Moment hierarchy for the mixed-spin (1, 1/2) Heisenberg model on a bond-depleted simple cubic lattice, J = (1, 1, 1, 1)

Spins 1 (A sites) and 1/2 (B sites) sit on an infinite simple cubic lattice with 1/3 of its bonds removed. Its 3D cell has four sites (A1, A2, B1, B2), and A2(1,0,0) is A2 shifted by (1,0,0) cells. Each cell's eight bonds form four symmetry classes:
class 1, J₁ = 1: A1–A2, A1–A2(1,0,0) (making chains)
class 2, J₂ = 1: A1–A2(0,1,0), A1–A2(1,1,0) (making chains)
class 3, J₃ = 1: B1–B2, B1–B2(1,0,0) (making chains)
class 4, J₄ = 1: A1–B1, A2–B2(0,−1,1) (making dimers)
H = Σ J Sᵢ·Sⱼ counts each bond once, with ħ = 1. Bound the ground-state energy per site, e.

Bounds and proved ranges are rounded outwards (lower ends down, upper ends up). Gaps and percentages come from the printed numbers.

Let c₁, c₂, c₃, c₄ be the means of ⟨S·S⟩ over each class. Then e = 0.5 c₁ + 0.5 c₂ + 0.5 c₃ + 0.5 c₄. Squares give a first bound. Their four-spin terms cancel by S×S = iS, and an unbonded pair is given its extreme S·S.
Let S be A1's spin, and L₁ the sum over A2, A2(1,0,0), L₂ the sum over A2(0,1,0), A2(1,1,0) and L₄ the spin of B1. For U = −4.6 S − 0.82 L₁ − 0.82 L₂ − L₄ + iS×(0.82 L₁ + 0.82 L₂ + L₄) and V = 4.6 + S·(0.82 L₁ + 0.82 L₂ + L₄),
  0 ≤ U†·U + V² = 63.48 + 20.6148 S·L₁ + 20.6148 S·L₂ + 24.6 S·L₄ + 2.0172 L₁² + 4.0344 L₁·L₂ + 4.92 L₁·L₄ + 2.0172 L₂² + 4.92 L₂·L₄ + 3L₄².
On average S·L₁ = 2c₁, S·L₂ = 2c₂, S·L₄ = c₄, L₁² ≤ 6, L₁·L₂ ≤ 4, L₁·L₄ ≤ 1, L₂² ≤ 6, L₂·L₄ ≤ 1 and L₄² = 0.75, so 41.2296 c₁ + 41.2296 c₂ + 24.6 c₄ ≥ −115.914.
Let S be B1's spin, and L₃ the sum over B2, B2(1,0,0) and L₄ the spin of A1. For U = −2.66 S − 0.5 L₃ − 0.38 L₄ + iS×(L₃ + 0.76 L₄) and V = 1.33 + S·(L₃ + 0.76 L₄),
  0 ≤ U†·U + V² = 7.0756 + 8.64 S·L₃ + 6.9312 S·L₄ + L₃² + 1.52 L₃·L₄ + 0.5776 L₄².
On average S·L₃ = 2c₃, S·L₄ = c₄, L₃² ≤ 2, L₃·L₄ ≤ 1 and L₄² = 2, so 17.28 c₃ + 6.9312 c₄ ≥ −11.7508.
Multiplying by 0.01213 and 0.02894 and adding gives e ≥ −1.74611 + R, with the remainder R = −0.00012 c₁ − 0.00012 c₂ − 0.00009 c₃ + 0.00102 c₄ (rounded away from zero). Since c₁ ≤ 1, c₂ ≤ 1, c₃ ≤ 1/4 and c₄ ≥ −1, R ≥ −0.00129. So e ≥ −1.7474.

Any state bounds e from above. These repeat a unit along the given cell vectors, perhaps with commuting or disjoint gates on top, so that interval arithmetic can evaluate them on the infinite lattice.
optimized unit | repeated by | e ≤
four unentangled spins | (1,0,0) (0,1,0) (0,0,1) | −1.375 + 10⁻⁶
four spins with 8 commuting gates exp(−iθSᶻSᶻ), one a bond, in local axes | (1,0,0) (0,1,0) (0,0,1) | −1.5692
one 12-site cluster | (2,−1,0) (1,1,0) (0,0,1) | −1.5027
one 12-site cluster joined by one 4-site, two 3-site and one 2-site gate | (1,1,−1) (1,−1,0) (0,1,1) | −1.5633

The matrix ⟨P†Q⟩ over any list of operators is positive semidefinite in every state. A ground state averaged over symmetries keeps its energy, so entries can be equated under translations and 4 point operations, and many vanish or coincide by spin symmetries and time reversal. Optimizing over the remaining entries, or moments, is a semidefinite program, whose dual certificate is verified in interval arithmetic. Lists are centred on A1 and B1, with 1 included, and reach is the sum of an operator's sites' distances from the centre, in bonds. For example, with A1, A2, A2(0,1,0) as sites 0 to 2, the matrix's real part, summed over components, includes
P \ Q | S₀ | S₁ | S₂ | iS₀×S₁ | iS₀×S₂
S₀ | 2 | c₁ | c₂ | −c₁ | −c₂
S₁ | c₁ | 2 | ⟨S₁·S₂⟩ | c₁ | 0
S₂ | c₂ | ⟨S₁·S₂⟩ | 2 | 0 | c₂
iS₀×S₁ | −c₁ | c₁ | 0 | 4 − c₁ − ⟨(S₀·S₁)²⟩ | 2⟨S₁·S₂⟩ − Re⟨(S₀·S₁)(S₀·S₂)⟩
iS₀×S₂ | −c₂ | 0 | c₂ | 2⟨S₁·S₂⟩ − Re⟨(S₀·S₁)(S₀·S₂)⟩ | 4 − c₂ − ⟨(S₀·S₂)²⟩

rung | operators added (how many at each centre) | moments | e ≥ | relative gap to −1.5692 | uncertified c₁, c₂, c₃, c₄ | seconds
1 | Sᵢ to reach 1 (6+4) | 11 | −2.9874 | 90% | −2.00, −2.00, −0.75, −1.22 | <0.1
2 | Sᵢ to reach 3 (48+32) | 171 | −2.9874 | 90% | −2.00, −2.00, −0.75, −1.22 | <0.1
3 | Sᵢ·Sⱼ on bonds to reach 3 (23+11) | 256 | −2.6811 | 71% | −2.00, −2.00, −0.44, −0.92 | <0.1
4 | Sᵢ×Sⱼ on bonds to reach 3 (23+11) | 409 | −1.6799 | 7.1% | −1.18, −1.18, −0.38, −0.63 | 0.2
5 | rank-2 SᵢSⱼ on bonds to reach 3 (23+11) | 409 | −1.6799 | 7.1% | −1.18, −1.18, −0.38, −0.63 | 0.2
6 | products of spins two steps apart to reach 2 (72+33) | 1089 | −1.6444 | 4.8% | −1.15, −1.15, −0.38, −0.61 | 1
7 | three-spin products to reach 2 (40+12) | 1355 | −1.6426 | 4.7% | −1.15, −1.15, −0.38, −0.61 | 2
8 | Sᵢ to reach 4 (98+74); Sᵢ·Sⱼ on bonds to reach 5 (63+39); Sᵢ×Sⱼ on bonds to reach 5 (63+39); rank-2 SᵢSⱼ on bonds to reach 5 (63+39) | 4284 | −1.6312 | 4.0% | −1.14, −1.14, −0.37, −0.60 | 26
Rank 2 is the symmetric traceless part of the tensor product, and pairs two steps apart get all three products. Three-spin products live on connected triples, as Sᵢ(Sⱼ·Sₖ) and Sᵢ·(Sⱼ×Sₖ). The levels of a two-arm star require 2c₁ ≥ −3, but rungs 1, 2 and 3 have −4.00, −4.00 and −4.00. Rung 4 has −2.36.

Starting from rung 7's −1.6426, each group of operators is either dropped or extended by one shell, and the extensions' gains were used to choose rung 8:
operators | e ≥ if dropped | next reach (how many) | moments | e ≥ if extended
Sᵢ | −1.7232 | 4 (98+74) | 2516 | −1.6358
Sᵢ·Sⱼ on bonds | −1.6533 | 5 (63+39) | 1946 | −1.6425
Sᵢ×Sⱼ on bonds | −1.6915 | 5 (63+39) | 2532 | −1.6359
rank-2 SᵢSⱼ on bonds | −1.6426 | 5 (63+39) | 3123 | −1.6426
products of spins two steps apart | −1.6666 | not run | – | –
three-spin products | −1.6444 | 3 (112+44) | 2663 | −1.6406
Dropping Sᵢ costs most, 0.0806 or 110% of that rung's gap. Adding Sᵢ·Sⱼ on bonds gained 0.3063 at first, but only 0.0107 of that is lost by dropping them now.

Rung 8 raises the −1.7474 worked out above to −1.6312, with a separate certificate that isn't printed. So −1.6312 ≤ e ≤ −1.5692, which is 0.1942 to 0.2562 below the unentangled state's −1.375. Quantum Monte Carlo on 1536 sites at temperature 1/20 gives an uncertified −1.5998 ± 0.0004, 51% of the way from the lower bound to the upper. Minimizing and maximizing a mean under rung 7 and e ≤ −1.5692 bounds it too.
symmetry-averaged mean | rung 8, uncertified | best trial state | proved range
c₁ | −1.144 | −1.104 | −1.330 to −0.838
c₂ | −1.144 | −1.104 | −1.330 to −0.838
c₃ | −0.372 | −0.348 | not run
c₄ | −0.603 | −0.582 | −0.834 to −0.298
S·S on A1–B2 (2 steps) | 0.425 | not run | ≥ 0.027
S·S on A1–A1(1,0,0) (2 steps) | 0.904 | not run | ≥ 0.563
S·S on A1–B1(0,0,1) (3 steps) | −0.419 | not run | −0.708 to 0.126
S·S on A1–B1(1,0,0) (3 steps) | −0.424 | not run | not run
S·S on A1–B2(0,−1,0) (4 steps) | 0.408 | not run | not run

At other values of J₄, rung 7 and a state with commuting gates, its repeating unit and angles chosen afresh for each row, give these bounds, beside the rung's uncertified means:
J₄ | e ≥ | e ≤ | relative gap | c₁ | c₂ | c₃ | c₄ | S·S on A1–B2
0.25 | −1.4580 | −1.3814 | 5.5% | −1.19 | −1.19 | −0.45 | −0.33 | 0.30
0.5 | −1.5079 | −1.4366 | 5.0% | −1.18 | −1.18 | −0.43 | −0.46 | 0.38
0.75 | −1.5706 | −1.4995 | 4.7% | −1.17 | −1.17 | −0.40 | −0.54 | 0.42
1.25 | −1.7220 | −1.6447 | 4.7% | −1.13 | −1.13 | −0.35 | −0.66 | 0.44
1.5 | −1.8076 | −1.7254 | 4.8% | −1.11 | −1.11 | −0.33 | −0.71 | 0.44
2 | −1.9936 | −1.8992 | 5.0% | −1.07 | −1.07 | −0.29 | −0.78 | 0.43